Casimir bounds for Fe₈ as a sulfide-bridged trigonal prism with both ends capped

All 8 sites are Fe³⁺ (s = 5/2). H = Σ J Sᵢ·Sⱼ over 15 bonds (model values, cm⁻¹):
J = 400 on 1–2, 1–3, 1–4, 2–5, 3–6, 4–7, 5–8, 6–8, 7–8
J = 250 on 2–3, 2–4, 3–4, 5–6, 5–7, 6–7
Bound E₀, the lowest of its 1,679,616 energies, by splitting H into solvable pieces.

Bounds are rounded outwards (lower ones down, upper ones up). Gaps, the slack and its shares come from the printed numbers.

If H is a sum of pieces, E₀ is at least the sum of their lowest eigenvalues. S(A) sums the spins on the sites A, so S(A)² = Σ s(s+1) + 2Σ Sᵢ·Sⱼ. Two such spins of sizes a and b, coupled to c (written a ⊗ b → c), have S(A)·S(B) = [c(c+1) − a(a+1) − b(b+1)]/2. Images are under the 12 symmetries generated by (3 4)(6 7), (2 3)(5 6) and (1 8)(2 5)(3 6)(4 7).

Minimizing each bond, E₀ ≥ −9×400×(5/2)×(5/2 + 1) − 6×250×(5/2)×(5/2 + 1) = −44625. That would need S₂·S(1,3,4,5) = −4×8.75 = −35, below its minimum −27.5.

A star is a site with some of its neighbours. A linear program shares the couplings among stars:
  125 S₂·S(1,3,4,5) ≥ −125×(5/2)×(10 + 1) = −3437.5 [6 images]
  200 S₁·S(2,3,4) ≥ −200×(5/2)×(15/2 + 1) = −4250; likewise S₈·S(5,6,7)
  75 S₂·S(1,5) ≥ −75×(5/2)×(5 + 1) = −1125; likewise S₃·S(1,6), S₄·S(1,7), S₅·S(2,8), S₆·S(3,8) and S₇·S(4,8)
Pairs in several pieces get their full J: 200 + 125 + 75 = 400 on 1–2; 2×125 = 250 on 2–3; 2×125 + 2×75 = 400 on 2–5 (and pairs equivalent by symmetry). So E₀ ≥ −6×3437.5 − 2×4250 − 6×1125 = −35875. No weights do better: ⟨Sᵢ·Sⱼ⟩ = −85/12 on 1–2, 1–3, 1–4, 5–8, 6–8, 7–8; −6.25 on 2–3, 2–4, 3–4, 5–6, 5–7, 6–7; −95/12 on 2–5, 3–6, 4–7 obeys all such inequalities at this energy. But it makes S(1,2,3,4)² = 35 + 2×(−3×85/12 − 3×6.25) = −45, below its minimum 0.

Adding triangles and tetrahedra:
  125 S(1,2,3,4)² ≥ 0; likewise S(5,6,7,8)²
  150 S₂·S(1,5) ≥ −150×(5/2)×(5 + 1) = −2250; likewise S₃·S(1,6), S₄·S(1,7), S₅·S(2,8), S₆·S(3,8) and S₇·S(4,8)
  100 S₂·S₅ ≥ −100×(5/2)×(5/2 + 1) = −875; likewise S₃·S₆ and S₄·S₇
Pairs in several pieces get their full J: 250 + 150 = 400 on 1–2; 2×150 + 100 = 400 on 2–5 (and pairs equivalent by symmetry). Subtract the squares' s(s+1) terms, 1000×8.75 = 8750. So E₀ ≥ −6×2250 − 3×875 − 8750 = −24875. Bicliques such as S(1,2)·S(3,4) gain nothing.

S(A)², S(B)² and S(A)·S(B) commute, so mixed pieces are solvable too, bonded or not:
  −36 S₁·S(5,6,7,8) + 23 S(5,6,7,8)² is least at 5/2 ⊗ 1 → 7/2: −36×2.5 + 23×2 = −44 [2 images]
  20 S₂·S(1,3,4,5) + 5 S(1,3,4,5)² is least at 5/2 ⊗ 5 → 5/2: 20×(−15) + 5×30 = −150 [6 images]
  174 S₁·S(2,3,4) + 48.5 S(2,3,4)² is least at 5/2 ⊗ 7/2 → 1: 174×(−11.25) + 48.5×15.75 = −1193.625 [2 images]
  −84 S₁·S(5,6,7) + 23.5 S(5,6,7)² is least at 5/2 ⊗ 7/2 → 6: −84×8.75 + 23.5×15.75 = −364.875 [2 images]
  120 S(1,8)·S(2,5) + 12 S(1,8)² + 180 S(2,5)² is least at 5 ⊗ 2 → 3: 120×(−12) + 12×30 + 180×6 = 0 [3 images]
  −10 S₂·S(6,7,8) + 5 S(6,7,8)² is least at 5/2 ⊗ 5/2 → 5: −10×6.25 + 5×8.75 = −18.75 [6 images]
Pairs in several pieces get their full J: 174 + 120 + 46 + 20 + 4×10 = 400 on 1–2; 120 + 10 − 10 − 36 − 84 = 0 on 1–5; 3×24 − 2×36 = 0 on 1–8; 97 + 47 + 46 + 2×20 + 2×10 = 250 on 2–3; 360 + 2×20 = 400 on 2–5; 2×10 − 2×10 = 0 on 2–6 (and pairs equivalent by symmetry). Subtract the squares' s(s+1) terms, 1978×8.75 = 17307.5. So E₀ ≥ −2×44 − 6×150 − 2×1193.625 − 2×364.875 − 6×18.75 − 17307.5 = −21525.

Any state's mean energy bounds E₀ from above. A collinear state with 3, 4, 5, 8 down frustrates 1–2, 3–4, 5–8, 6–7 and gives −7×2500 − 4×1562.5 + 2×1562.5 + 2×2500 = −15625. In a coupled state Sᵢ acts as gᵢS(A) (projection theorem), with g = 1 at first. Joining A to B adds the energy K times the product S(A)·S(B), where K = Σ J gᵢgⱼ over the bonds between them:
  Align S(1,5) to 5: g = 1/2.
  Align S(2,8) to 5: g = 1/2.
  Align S(3,7) to 5: g = 1/2.
  Align S(4,6) to 5: g = 1/2.
  S(3,7) with S(4,6), 5 ⊗ 5 → 0: product (0 − 30 − 30)/2 = −30, K = 2×250×(1/2)×(1/2) + 2×400×(1/2)×(1/2) = 325, energy −9750.
  S(1,5) with S(2,8), 5 ⊗ 5 → 0: product (0 − 30 − 30)/2 = −30, K = 3×400×(1/2)×(1/2) = 300, energy −9000.
So E₀ ≤ −9750 − 9000 = −18750, with S = 0.

method | certified E₀ | relative gap to −20193
15 bonds | ≥ −44625 | 121%
+ 74 stars | ≥ −35875 | 78%
+ 10 triangles and tetrahedra | ≥ −24875 | 23%
+ 9 bicliques | ≥ −24875 | 23%
21 pieces as above | ≥ −21525 | 6.6%
best mixed pieces found (<0.1 s) | ≥ −21520 | 6.6%
SDP, ⟨O†O⟩ ≥ 0 for O linear in the spins (6 moments, <0.1 s) | ≥ −22663 | 12%
SDP, O quadratic (59 moments, <0.1 s) | ≥ −20514 | 1.6%
collinear | ≤ −15625 | 23%
coupled | ≤ −18750 | 7.1%
matrix-product state (80 multiplets kept, S = 0, 1 s) | ≤ −20193 | 0

Uncertified ⟨Sᵢ·Sⱼ⟩, averaged over images, in the matrix-product state (coupled state in brackets): −4.26 (−2.50) on 1–2, −0.37 (−2.50) on 2–3, −7.85 (−7.50) on 2–5. The last split's slack, −20193 + 21525 = 1332, divides among its pieces by how far their means in that state (from unrounded correlations) exceed their minima:
piece | mean | minimum | share with images
120 S(1,8)·S(2,5) + 12 S(1,8)² + 180 S(2,5)² | 184 | 0 | 41%
174 S₁·S(2,3,4) + 48.5 S(2,3,4)² | −1057 | −1193.625 | 21%
−36 S₁·S(5,6,7,8) + 23 S(5,6,7,8)² | 22 | −44 | 10%
−84 S₁·S(5,6,7) + 23.5 S(5,6,7)² | −299 | −364.875 | 10%
−10 S₂·S(6,7,8) + 5 S(6,7,8)² | 1.5 | −18.75 | 9%
20 S₂·S(1,3,4,5) + 5 S(1,3,4,5)² | −130 | −150 | 9%